Barta's bound for the XY model on a 10-site fragment of the face-centred cubic lattice

For 10 spins 1/2, H = Σ (−SᵢˣSⱼˣ − SᵢʸSⱼʸ) over 16 bonds: 1–3, 1–4, 1–5, 2–4, 2–8, 3–5, 3–7, 3–9, 4–5, 4–8, 6–7, 6–8, 6–10, 7–9, 7–10, 8–10. Bound the lowest energy E with total Sᶻ = 0, and the step from E to the lowest energy with Sᶻ = 1.

Bounds are rounded outwards (lower ones down, upper ones up) unless marked “about”, and the stars' minima are rounded down. Errors and the step's range come from the printed bounds.

Every exchange element is −1/2, though the graph has odd loops, so E ≥ min Hψ/ψ for any ψ > 0 on the 252 configurations with 5 spins down. If a counts antiparallel bonds, ψ = 1 has Hψ/ψ = −0.5a. As a is at most 12 and averages 16×2×5×5/(10×9) = 80/9, −6 ≤ E ≤ −4.444.

Take ψ = tᵃ with t = 1.09. Exchanging an antiparallel bond's spins adds −½t^(the change in a) to the diagonal energy. The worst configuration at each a:
a | configurations | down spins of the worst | Hψ/ψ
12 | 4 | {1,2,5,7,8} | −½(4t⁻¹ + 2t⁻² + 4t⁻³ + 2t⁻⁴) ≥ −4.930
11 | 32 | {2,3,4,6,7} | −½(t + 3 + 5t⁻¹ + 2t⁻²) ≥ −5.181
10 | 84 | {1,2,3,6,7} | −½(4t + 6) ≥ −5.180
9 | 48 | {1,4,5,6,7} | −½(2t² + 3t + 2 + t⁻¹ + t⁻²) ≥ −4.703
8 | 20 | {2,3,4,7,9} | −½(2t³ + t² + 2t + 1 + 2t⁻¹) ≥ −4.397
7 | 40 | {1,3,5,6,7} | −½(3t³ + t² + t + 2) ≥ −4.082
6 | 16 | {1,2,4,6,8} | −½(4t³ + 2) ≥ −3.591
4 | 8 | {1…5} | −½(2t⁴ + 2t²) ≥ −2.600
So E ≥ −5.181. Raising t worsens the row a = 10, and lowering it a = 11. Numerically, those values of a hold 47% and 25% of the true state's weight.

For comparison, a star of d bonds with Sᶻ = m has its lowest level at −Δ/4 − ½√((d+1)²/4 + (Δ² − 1)m²) if |m| ≤ (d − 1)/2, where Δ = 0 is the zz coupling. Its polarized states, at Δd/4, lie higher. H is half the sum of the stars of 2, 3 and 4 bonds around every site, with the minima −½√(1.5² − 1×0.5²), −4/4 and −½√(2.5² − 1×0.5²), so E ≥ ½(−2×0.708 − 4×1 − 4×1.225) = −5.158.

The eigenvector certifies −4.74613 ≤ E ≤ −4.74612. Barta's and Rayleigh's bounds, each optimized, with parameters counted after symmetry and errors relative to that upper end:
  tᵃ (1 parameter): −5.181 (9.2%) and −4.707 (0.82%)
  a factor per bond (4 parameters): −5.002 (5.4%) and −4.724 (0.47%)
  + pairs at distance 2 (7 parameters): −4.777 (0.65%) and −4.74579 (0.0070%)
  + all pairs (8 parameters): −4.765 (0.40%) and −4.74599 (0.0027%)
Rayleigh's best t is about 1.209, and at its unrounded value Barta's bound is about −5.4.

With 4 spins down, such functions give [−4.601, −4.56706]. So by them alone the step lies between −4.601 + 4.74599 = 0.14499 and −4.56706 + 4.765 = 0.19794. That sector's eigenvector certifies [−4.56734, −4.56733], and the two eigenvectors narrow the difference to [0.17878, 0.1788].